A bulk exciton with Rashba coupling in both bands

In effective atomic units, H = ½p² + 0.25(σ_xp_y − σ_yp_x) + 0.1(τ_xp_y − τ_yp_x) − 1/r describes the relative motion at zero total momentum, with Pauli matrices σ and τ for the two carriers and no exchange. Enclose E, the lowest level with J_z = L_z + (σ_z + τ_z)/2 = 1 and odd parity in z, in the 3D continuum.

Bounds are rounded outwards (lower ones down, upper ones up). Gaps and percentages come from the printed numbers.

Without the attraction, H₀ has the lowest band ½p² − √((0.35p_y)² + (0.35p_x)²). Its minimum is at |p| = 0.35, where the energy is E₀ = −0.35²/2 = −0.06125.

Absorbing the coupling into a matrix gauge field costs at most (0.1225 + 0.1225)/2, so the diamagnetic inequality in z > 0 gives E ≥ −0.125 − 0.1225 = −0.2475. Giving 0.29p² to the attraction puts its lowest level in this sector, n = 2, at −0.125/0.58. Then the band of H₀ − 0.29p² starts at −0.35²/0.84 = −7/48. Together, E ≥ −0.3614. From above, the trial function r e^(−λr) with nℓ, m, spin = 2p, 0, ↑↑ has ⟨H⟩ = 0.5λ² − 0.5λ, and λ = 0.5 gives E ≤ −0.125.

To prove E ≥ ε, show that H − ε has no negative eigenvalue. For a share t of the kinetic energy, write H − ε = [t(p² + λ²)/2 − 1/r] + W. The bracket is diagonal in the Sturmians, which are Coulomb functions with the common exponent λ and ⟨1/r⟩ = 1. Its entries are tλn − 1, with n = radial nodes + ℓ + 1, so only the first few are negative. If W ≥ 0, then W ≥ WP(PWP)⁻¹PW for any projector P (Aronszajn), and with P on a few Sturmians that leaves a finite matrix. For one function φ, with w = ⟨s, Wφ⟩ on each Sturmian s, the determinant changes sign, so that one negative eigenvalue is lifted, if ⟨φ, Wφ⟩ + Σw²/(tλn − 1) < 0. Sturmians left out of a table have w = 0.

Take t = 0.53, λ = 0.7 and ε = −0.268. Then the band of H₀ − 0.265p² starts at −0.35²/0.94 = −49/376. That is at least ε + tλ²/2 = −0.13815, so W ≥ 0. For the single Sturmian φ with nℓ, m, spin = 2p, 0, ↑↑,
  Wφ = [0.658/r + 0.023 + 0.25(σ_xp_y − σ_yp_x) + 0.1(τ_xp_y − τ_yp_x)]φ.
The table has each operator's element between s and φ at λ = 1. By scaling, w is their sum with the weights 0.023/0.7 ≈ 0.032857, 0.25 and 0.1, plus 0.658 for s = φ.
s (nℓ, m, spin) | overlap | σ_xp_y − σ_yp_x | τ_xp_y − τ_yp_x | w | tλn − 1 | w²/(tλn − 1)
2p, 0, ↑↑ | 2 | 0 | 0 | 0.7237 | −0.258 | −2.030
3p, 0, ↑↑ | −1 | 0 | 0 | −0.03286 | 0.113 | 0.009556
3d, 1, ↑↓ | 0 | 0 | −√2 | −0.1414 | 0.113 | 0.1769
3d, 1, ↓↑ | 0 | −√2 | 0 | −0.3536 | 0.113 | 1.106
The last column and ⟨φ, Wφ⟩ = 0.7237 add up to −0.014 < 0. That lifts the bracket's only negative entry, so E ≥ −0.268.

Now P takes all Sturmians with n ≤ N. The upper bound is Rayleigh–Ritz's in the same shells, with its own λ, and both are checked in interval arithmetic.
N | functions | λ | t | lower | upper | gap/binding | seconds, given λ
2 | 1 | 0.7 | 0.53 | −0.267 | −0.125 | 1.0 | 0.008
3 | 4 | 0.65 | 0.48 | −0.220 | −0.175 | 0.33 | 0.008
4 | 9 | 0.65 | 0.44 | −0.2024 | −0.1929 | 0.070 | 0.008
6 | 25 | 0.65 | 0.427 | −0.19744 | −0.19713 | 0.0023 | 0.01
8 | 49 | 0.65 | 0.427 | −0.1973051 | −0.1972978 | 5.4e-5 | 0.02
11 | 100 | 0.65 | 0.42 | −0.197302335 | −0.197302314 | 1.5e-7 | 0.02
The binding energy obeys 0.136052314 ≤ E₀ − E ≤ 0.136052335, and relative gaps use its lower end. The earlier lower bounds fall short of the best upper one by 37% (diamagnetic inequality), 121% (shared kinetic energy) and 52% (one-function projection).

Perturbation theory from −1/8 adds −0.0725 (ℓ = 2) at second order. Its total, −0.197500, is below the best lower bound by 0.15% of the binding energy.

Keeping only the lowest angular momenta, at N = 8 and the same λ, with t searched afresh:
max ℓ | its weight in ψ at N = 11 (uncertified) | lower | upper
1 | 0.4956 | −0.265 | −0.124
2 | 0.3540 | −0.220 | −0.176
3 | 0.1245 | −0.2024 | −0.1935
4 | 0.0208 | −0.19809 | −0.19643
5 | 0.0044 | −0.19742 | −0.19717

The best Ritz function's moments (uncertified), with the first trial's in brackets, are ⟨1/r⟩ ≈ 0.251 (0.250), ⟨r⟩ ≈ 4.94 (5.00), ⟨σ_xp_y − σ_yp_x⟩ ≈ −0.426 (0), ⟨τ_xp_y − τ_yp_x⟩ ≈ −0.369 (0), ⟨σ_z⟩ ≈ 0.335 (1.00) and ⟨σ·τ⟩ ≈ 0.954 (1.00).

Other levels, bounded the same way:
sector | level | lower | upper | level − E ≥ | ≤
J_z = 0, even mirror parity, even in z | 1 | −0.61163 | −0.61162 | −0.41433 | −0.41431
J_z = 0, odd mirror parity, even in z | 1 | −0.52203 | −0.52202 | −0.32473 | −0.32471
J_z = 1, even in z | 1 | −0.57237 | −0.57236 | −0.37507 | −0.37505

Varying a factor on the coupling:
factor | E₀ | binding at least | at most
0.3 | −0.005513 | 0.12600 | 0.12601
0.7 | −0.03001 | 0.13049 | 0.13050
1 | −0.06125 | 0.13605 | 0.13606
1.4 | −0.1201 | 0.14486 | 0.14487